Four estimates tested against bounds for the quantum Fredrickson–Andersen model on an open chain of four sites

The bonds ⟨ij⟩ are 1–2, 2–3, 3–4. Each site is 0 or 1 (excited, at energy δ), and at least one is excited. A site flips with amplitude −g times its number of excited neighbours. On which side of the lowest eigenvalue E₀ do the usual estimates from three moments of a state φ fall?
  g = 3; δ = 8; φ is built from a configuration of lowest energy

Bounds are rounded outwards (lower ones down, upper ones up), while estimates and Ritz values are rounded to the nearest. Percentages come from the rounded numbers as printed.

No off-diagonal element is positive, so by Perron–Frobenius some ground state is nonnegative and has every symmetry. Up to the site permutation (1 4)(2 3), the amplitudes (with their weights) are ψ₁ on 1000 (2), ψ₂ on 0100 (2), ψ₃ on 1100 (2), ψ₄ on 1010 (2), ψ₅ on 1001 (1), ψ₆ on 0110 (1), ψ₇ on 1110 (2), ψ₈ on 1101 (2), ψ₉ on 1111 (1). The weight w counts the configurations that share an amplitude. H is symmetric for the squared norm Σ wψ², and ⟨H⟩ = Σ wψ(Hψ)/Σ wψ². On the amplitudes, H acts as
  (Hψ)₁ = 8ψ₁ − 3ψ₃
  (Hψ)₂ = 8ψ₂ − 3ψ₃ − 3ψ₆
  (Hψ)₃ = −3ψ₁ − 3ψ₂ + 16ψ₃ − 3ψ₇
  (Hψ)₄ = 16ψ₄ − 6ψ₇ − 3ψ₈
  (Hψ)₅ = 16ψ₅ − 6ψ₈
  (Hψ)₆ = −6ψ₂ + 16ψ₆ − 6ψ₇
  (Hψ)₇ = −3ψ₃ − 6ψ₄ − 3ψ₆ + 24ψ₇ − 3ψ₉
  (Hψ)₈ = −3ψ₄ − 3ψ₅ + 24ψ₈ − 6ψ₉
  (Hψ)₉ = −6ψ₇ − 12ψ₈ + 32ψ₉

φ = (1, 0, 0, 0, 0, 0, 0, 0, 0) has Hφ = (8, 0, −3, 0, 0, 0, 0, 0, 0) and H²φ = (73, 9, −72, 0, 0, 0, 9, 0, 0). Its means of H, H² and H³ are 16/2, 146/2, 1600/2, so its energy is η = 8, with variance σ² = 9 and third central moment κ = 72. In the span of φ and Hφ, the Ritz values are η + y ± √(y² + σ²) with y = κ/(2σ²), here 12 ± √(16 + 9) ≈ 7.000, 17.000, and φ's squared overlap with the lower state is p = [1 + y/√(y² + σ²)]/2 ≈ 0.900.

For any positive ψ, the lowest level is a weighted average of the entry-by-entry ratios Hψ/ψ, as the overlap of ψ with that nonnegative ground state shows. So the least ratio is a lower bound (Barta), while ⟨H⟩ is an upper bound. ψ = (21, 52, 23, 8, 2, 34, 12, 3, 4) gives Hψ = (99, 245, 113, 47, 14, 160, 57, 18, 20), with ratios of about 4.71, 4.71, 4.91, 5.875, 7, 4.71, 4.75, 6, 5. The least gives E₀ ≥ 80/17 ≥ 4.7058, and ⟨H⟩ = (4158 + 25480 + 5198 + 752 + 28 + 5440 + 1368 + 108 + 80)/(882 + 5408 + 1058 + 128 + 4 + 1156 + 288 + 18 + 16) = 7102/1493 ≤ 4.7569.

Hence 4.7058 ≤ E₀ ≤ 4.7569, a gap of 1.6% of the trial energy's depth below the best unsymmetrized configuration (at 8). Numerically (uncertified) E₀ ≈ 4.7530, so the lower bound has 92% of the slack.

Set against that enclosure, the estimates from φ (with the Ritz values and p unrounded) are
  Weinstein, η − σ: 5.000, above E₀
  Temple, η − σ²/(β − η) with the upper Ritz value for β: 7.000, above E₀
  Davidson, which multiplies the lower Ritz value's gain on η by 2 − p: 6.900, above E₀
  connected moments, η − σ⁴/κ: 6.875, above E₀
Temple's formula has returned the lower Ritz value, an upper bound: it needs a β that is at most the second level. Weinstein's interval η ± σ always holds some level, but here not the lowest.